An electron in a tetragonal nanocrystal with 12 facets

In nm, the crystal is cut out by x ≤ 2 and x + 2z ≤ 6, with their images under all sign changes and the exchange of x and y. Bound the lowest eigenvalue λ of the continuum −∇² with hard walls, and the confinement energy 38.1λ/m meV for an effective mass of m = 0.25 electron masses.

Bounds are rounded outwards (lower ones down, upper ones up). Gaps, percentages and energies in meV come from the printed bounds.

facet | copies | corners | area | distance from (0, 0, 0) | copies×area/distance
x = 2 | 4 | (2, −2, −2), (2, 2, −2), (2, 2, 2), (2, −2, 2) | 16 | 2 | 32
x + 2z = 6 | 8 | (2, −2, 2), (2, 2, 2), (0, 0, 3) | 2√5 | 6√5/5 | 40/3

The volume is 128/3 + 32 = 224/3, and a ball of that volume has a lower level (Faber–Krahn), so λ ≥ 1.446. A trial state that is constant on scaled copies of the surface gives λ ≤ π²Σ(area/distance)/(3×volume) ≈ π²×45.333/(3×74.667), at most 1.998.

The section at height z or −z has the area S = 16 for 0 ≤ z ≤ 2 and 144 − 96z + 16z² for 2 ≤ z ≤ 3. By Faber–Krahn in the plane it costs at least V = (2.4048255…)²π/S, so the lowest level of −f″ + Vf is a lower bound. With each slab's least V, integrate −f″ + Vf = 1.44f downwards from f(3) = 0:

down to z | largest S | V ≥ | −f′/f
2.8 | 0.6400 | 28.3 | 6.67
2.6 | 2.560 | 7.09 | 3.45
2.4 | 5.760 | 3.15 | 2.26
2.2 | 10.24 | 1.77 | 1.60
2 | 16.00 | 1.13 | 1.17
1.8 | 16.00 | 1.13 | 0.894
1.6 | 16.00 | 1.13 | 0.705
1.4 | 16.00 | 1.13 | 0.563
1.2 | 16.00 | 1.13 | 0.450
1 | 16.00 | 1.13 | 0.356
0.8 | 16.00 | 1.13 | 0.274
0.6 | 16.00 | 1.13 | 0.201
0.4 | 16.00 | 1.13 | 0.133
0.2 | 16.00 | 1.13 | 0.069
0 | 16.00 | 1.13 | 0.0065

With no node and f still growing at the middle, λ ≥ 1.44. Among states even under x → −x, y → −y and z → −z, Liu's Crouzeix–Raviart bound (8424 faces) puts the first two levels above 1.55 and 4.13. Given the second, Lehmann–Goerisch turns each Ritz upper bound into a lower one, here with polynomials on 46 tetrahedra:

degree | functions | lower | upper | gap/upper | time
2 | 65 | 1.617 | 1.647 | 1.8% | 10 ms
3 | 214 | 1.6281 | 1.6292 | 0.068% | 30 ms
4 | 502 | 1.62847 | 1.62863 | 0.0098% | 50 ms
6 | 1679 | 1.628542 | 1.628563 | 0.0013% | 0.2 s

With 1.628542 ≤ λ ≤ 1.628563, the energy is 248.189 to 248.194 meV, of which Faber–Krahn proves 89% and the slices 88%. The lowest level that is odd under x → −x lies in [3.51766, 3.51820], by the same method, so it is 287.89 to 287.99 meV higher. The lowest level that is odd under z → −z lies in [2.79893, 2.79951], by the same method, so it is 178.36 to 178.46 meV higher.